Building the Kantorovich potential of six electrons on 6 sites of a kagome lattice

A finite lattice model has six electrons, at most two per site. Along two unit vectors at 60°, the sites are A (2,0), B (0,1), C (1,1), D (2,1), E (0,2), F (0,3):

     A
  B C D
   E
    F

The Coulomb pair energy 36/r is rounded to w = 36, 21, 18, 14 at squared distances r² = 1, 3, 4, 7. A pair on one site has w = 110. The mean occupations are ρ = A 1.5, B 1.2, C 1.1, D 0.9, E 0.8, F 0.5. A plan is a mixture of configurations (lists of occupied sites) with these means, and V is the least mean repulsion of any plan. No quantum state with these occupations has less.

The pair energies are
    A   B   C   D   E   F
A 110  21  36  36  18  14
B     110  36  18  36  18
C         110  36  36  21
D             110  21  18
E                 110  36
F                     110

Given any potential u on the sites, call a configuration's repulsion minus its sum of u its net energy. If c is the lowest of the 141 net energies, averaging gives V ≥ c + Σ u_i ρ_i. Start from the Hartree potential Σ_j w_ij ρ_j, rounded: u = A 284, B 257, C 290, D 240, E 235, F 166. The lowest is AABCDE, with c = 515 − 284 − 284 − 257 − 290 − 240 − 235 = −1075, so V ≥ −1075 + 1540.4 = 465.4.

If every lowest configuration has at most k electrons in a set S, but ρ(S) > k, raising u on S by δ gains δ(ρ(S) − k), until a fuller configuration ties. Each step scans many sets for an S with a large gain. It lists the configurations that are lowest, then one that ties with them soonest and its present net energy.
1. S = BC has ρ = 2.3 but gets 2 from AABCDE. ABBCDE has 3 there, at 515 − 284 − 257 − 257 − 290 − 240 − 235 = −1048, so δ = 27. Now u = (284, 284, 317, 240, 235, 166), c = −1129, V ≥ 473.5.
2. S = ABCF has ρ = 4.3 but gets 4 from AABCDE, ABBCDE, ABCCDE. ABBCDF has 5 there, at 457 − 284 − 284 − 284 − 317 − 240 − 166 = −1118, so δ = 11. Now u = (295, 295, 328, 240, 235, 177), c = −1173, V ≥ 476.8.
3. S = ABCEF has ρ = 5.1 but gets 5 from AABCDE, ABBCDE, ABBCDF, ABCCDE. AABCCE has 6 there, at 622 − 295 − 295 − 295 − 328 − 328 − 235 = −1154, so δ = 19. Now u = (314, 314, 347, 240, 254, 196), c = −1268, V ≥ 478.7.
4. S = DEF has ρ = 2.2 but gets at most 2 from AABCCE, AABCDE, AABCEF, ABBCDE, ABBCDF, ABCCDE. ABCDEF has 3 there, at 401 − 314 − 314 − 347 − 240 − 254 − 196 = −1264, so δ = 4. Now u = (314, 314, 347, 244, 258, 200), c = −1276, V ≥ 479.5.

The lowest configurations can now be mixed into ρ, and such a plan attains the bound:
probability | configuration | repulsion | sum of u
0.4 | AABCDE | 515 | 1791
0.2 | ABBCDF | 457 | 1733
0.2 | ABCDEF | 401 | 1677
0.1 | AABCEF | 471 | 1747
0.1 | ABCCDE | 548 | 1824
Hence V = 0.4·515 + 0.2·457 + 0.2·401 + 0.1·471 + 0.1·548 = 479.5, which is 290.21 below the mean field, ½Σ_ij w_ij ρ_i ρ_j = 769.71. Relative to that 290.21, the gap was 4.9% initially, 2.1% after step 1, 0.93% after step 2 and 0.28% after step 3.

An error in the potential leaves the bound valid, at this price:
change | a lowest configuration | change in c | change in Σ u_i ρ_i | loss
u_A + 5 | AABCDE | −10 | 7.5 | 2.5
u_A − 5 | ABBCDE | 5 | −7.5 | 2.5
u_B + 5 | ABBCDE | −10 | 6 | 4
u_B − 5 | AABCDE | 5 | −6 | 1
u_C + 5 | ABCCDE | −10 | 5.5 | 4.5
u_C − 5 | AABCDE | 5 | −5.5 | 0.5
u_D + 5 | AABCDE | −5 | 4.5 | 0.5
u_D − 5 | AABCEF | 0 | −4.5 | 4.5